O(4) quantum rotors on the strained honeycomb lattice

Each site of the infinite strained honeycomb lattice (zigzag chains, joined by vertical bonds) has a unit vector n with 4 components, whose squared angular momentum L² has levels l(l + 2). A site has 2 zigzag bonds and 1 vertical bond.
H = ½ Σ L_i² − 4 Σ_zigzag n_i·n_j − 2 Σ_vertical n_i·n_j.
Bound the ground-state energy per site, e.

Bounds are rounded outwards (lower ones down, upper ones up). Gaps come from the printed bounds.

Write the coupling as −5n·γn, where the matrix γ has 0.4 on zigzag bonds and 0.2 on vertical bonds. Then −1 ≤ γ ≤ 1, and dropping L² gives e ≥ −5. Next give each bond the share |γ_ij| of its ends' kinetic energy. Its ground state is rotation invariant, and there it is |γ_ij| times the pendulum L² − 10 cos θ, with cos θ = n_i·n_j, which is tridiagonal on the zonal harmonics C_l, since cos θ C_l = ((l + 2)C_(l+1) + l C_(l−1))/(2l + 2). Its off-diagonal entries are negative, so putting any positive numbers in place of the C_l bounds it by the least ratio of a row's value to its C_l. Successive ratios C_l/C_(l−1) = 0.463, 0.296, 0.203, 0.177, 1, 1, … give at least −4.63. The shares add up to ½ per site, so e ≥ −2.315.

Completing a square gives L_i² ≥ div F_i − F_i² for any tangent field F_i. For a matrix B = b(γ), let F_i be the part of (Bn)_i tangent to the sphere, and s = n_i·(Bn)_i. Then L_i² ≥ 3(B_ii − s) + s² − (Bn)_i², and s² − 3s ≥ −9/4. What is left of H is a quadratic form in unit vectors, which its extreme eigenvalue bounds, so
e ≥ (3/2) tr b − 9/8 − ½ max(b² + 10γ),
with the trace taken per site and the maximum over −1 ≤ γ ≤ 1. Closed walks, with steps u = 0.4 and v = 0.2, give tr γ² = 2u² + v² = 0.36, tr γ⁴ = 6u⁴ + 8u²v² + v⁴ = 0.2064 and tr γ⁶ = 20u⁶ + 54u⁴v² + 18u²v⁴ + v⁶ = 0.141888, while tr γ = tr γ³ = tr γ⁵ = 0.
b = 2.73 − 1.83γ has tr b = 2.73 and b² + 10γ = 7.4529 + 0.0082γ + 3.3489γ² ≤ 10.81, so e ≥ −2.435.
b = 3.15 − 1.87γ − 0.73γ² has tr b = 2.8872 and b² + 10γ = 9.9225 − 1.781γ − 1.1021γ² + 2.7302γ³ + 0.5329γ⁴ ≤ 10.303, so e ≥ −1.946.
b = 3.19 − 1.57γ − 0.73γ² − 0.46γ³ has tr b = 2.9272 and b² + 10γ = 10.1761 − 0.0166γ − 2.1925γ² − 0.6426γ³ + 1.9773γ⁴ + 0.6716γ⁵ + 0.2116γ⁶ ≤ 10.185, so e ≥ −1.827.
The spherical model's b = √(10 − 10γ) has tr b ≥ 2.9709 by Gauss quadrature, so e ≥ −1.669, which is the spin-wave energy less 9/8.

From above, independent rotors with |ψ|² = exp(κ cos θ) have ⟨cos θ⟩ = m(κ) = I₂(κ)/I₁(κ) and energy (3/8)κm − 5m². At κ = 5.1, m = 0.72435 and e ≤ −1.238. If |ψ|² is the distribution of the directions of correlated Gaussian vectors, the bound is only −1.118.

The table collects the lower bounds, by the degree of b. Gaps to −1.238 are relative to the best trial state's |e|, 1.238.
method | e ≥ | gap | seconds
single bonds | −2.315 | 87% | –
degree 1 | −2.435 | 97% | 0.003
degree 2 | −1.946 | 57% | 0.005
degree 3 | −1.827 | 48% | 0.006
degree 5 | −1.718 | 39% | 0.01
degree 8 | −1.686 | 36% | 0.04
square root | −1.669 | 35% | 0.06
So −1.669 ≤ e ≤ −1.238. Second-order perturbation theory gives −(16 + 1/2 × 4)/12 ≈ −1.500, which isn't excluded. Spin waves give −5 + 3/2 × 2.971 ≈ −0.54, above a trial state.

With N components, the coupling scaled as N(N − 1), and the better lower bound's gap relative to the size of the upper bound:
N | factor | e ≥ (bonds) | e ≥ (square root) | e ≤ | state | gap
2 | 1/6 | −0.414 | −0.352 | −0.249 | product | 41%
3 | 1/2 | −1.184 | −0.900 | −0.660 | product | 36%
5 | 5/3 | −3.81 | −2.67 | −1.98 | product | 35%
9 | 6 | −13.39 | −8.90 | −7.48 | Gaussian | 19%
16 | 20 | −44.04 | −28.48 | −25.87 | Gaussian | 10%
32 | 248/3 | −180.52 | −114.77 | −109.39 | Gaussian | 4.9%